First stop band for sound in a laminate of two layers

Longitudinal waves cross an infinite laminate of period 1, obeying −(p u′)′ = λ w u with λ = (2πν)². Its layers have thicknesses d = 0.5 and 0.5, moduli p = 4 and 4, and densities w = 1 and 2. Bound the frequencies ν₁ and ν₂ at the edges of the first gap.

Bounds are rounded outwards (lower ones down, upper ones up). Percentages come from the printed numbers, and those after “at least” are rounded down.

The edges are the two lowest antiperiodic eigenvalues λⱼ = 1/xⱼ, and by Hadamard's theorem the period's transfer matrix has (2 + tr T)/4 = Π(1 − λxⱼ). A layer with r = d/p, m = wd and φ² = λrm multiplies (u, pu′) by [[cos φ, r sin φ/φ], [−λm sin φ/φ, cos φ]]. The running product T is a power series with exact rational coefficients, shown here cut short and rounded:

through layer | r | m | T₁₁ | T₁₂ | T₂₁ | T₂₂
1 | 0.125 | 0.5 | 1 − 0.03125λ + 0.00016276λ² | 0.125 − 0.0013021λ | −0.5λ + 0.0052083λ² | 1 − 0.03125λ + 0.00016276λ²
2 | 0.125 | 1 | 1 − 0.15625λ + 0.0047201λ² | 0.25 − 0.015625λ | −1.5λ + 0.088542λ² | 1 − 0.21875λ + 0.0066732λ²

The full, unrounded product has
(2 + tr T)/4 ≈ 1 − 0.09375 λ + 0.002848307 λ² − 3.458659×10⁻⁵ λ³ + 2.249839×10⁻⁷ λ⁴ − 9.106265×10⁻¹⁰ λ⁵ + …

The xⱼ are the Green's operator's eigenvalues, all positive, and Newton's identities give its traces sₙ = Σ xⱼⁿ:
s₁ = Σr Σm/4 = 0.25×1.5/4 = 0.09375
s₂ ≈ 0.09375 s₁ − 0.002848307 × 2 ≈ 0.003092449
s₃ ≈ 0.09375 s₂ − 0.002848307 s₁ + 3.458659×10⁻⁵ × 3 ≈ 0.0001266481
s₄ ≈ 0.09375 s₃ − 0.002848307 s₂ + 3.458659×10⁻⁵ s₁ − 2.249839×10⁻⁷ × 4 ≈ 5.407572×10⁻⁶
s₅ ≈ 0.09375 s₄ − 0.002848307 s₃ + 3.458659×10⁻⁵ s₂ − 2.249839×10⁻⁷ s₁ + 9.106265×10⁻¹⁰ × 5 ≈ 2.366454×10⁻⁷

Since x₁ ≤ s₁, ν₁ ≥ 0.519 (Lyapunov, Krein). The ratio sₙ/sₙ₋₁ bounds x₁ from below, being a weighted mean of the xⱼ. Likewise the roots of (s₃ − xs₂)(s₅ − xs₄) = (s₄ − xs₃)² are Ritz values, and bound x₁ and x₂ from below. From these s₂ to s₅, x² − 0.0687585x + 0.00106730 ≈ 0, so x₁ ≥ 0.045085 and x₂ ≥ 0.0236. Each leaves less of s₅ for the other: x₁⁵ + x₂⁵ ≤ s₅, with x₂ ≤ x₁, gives x₁ ≤ 0.047000 and x₂ ≤ 0.0348. The exact traces confirm all four. Without rounding, in terms of ν = 1/(2π√x), and ending at other traces, against a true gap of about 0.17518 (uncertified, from the roots of 2 + tr T):

last trace | ν₁ | ν₂ | share of the gap proved
1 | ≥ 0.519 | ≥ 0.735 | none
2 | [0.674, 0.877] | ≥ 0.802 | none
3 | [0.710, 0.787] | ≥ 0.809 | 12.6%
4 | [0.724, 0.768] | [0.822, 1.921] | 30.8%
5 | [0.734, 0.750] | [0.854, 1.035] | 59.4%
6 | [0.7393, 0.7414] | [0.898, 0.931] | 89.4%
7 | [0.74006, 0.74026] | [0.9126, 0.9173] | 98.4%
8 | [0.740132, 0.740150] | [0.91494, 0.91559] | 99.8%
9 | [0.7401387, 0.7401404] | [0.915271, 0.915360] | 99.97%

Nine traces take 10 ms and forbid 0.7401404 < ν < 0.915271, a band 21% as wide as its central frequency. By their upper bounds, the two edges supply at least 49% and 32% of s₁, and 78% and 21% of s₃. The travel time is Σ√(rm) ≈ 0.250 + 0.354, so Bragg's condition gives ν ≈ 0.828, inside the gap.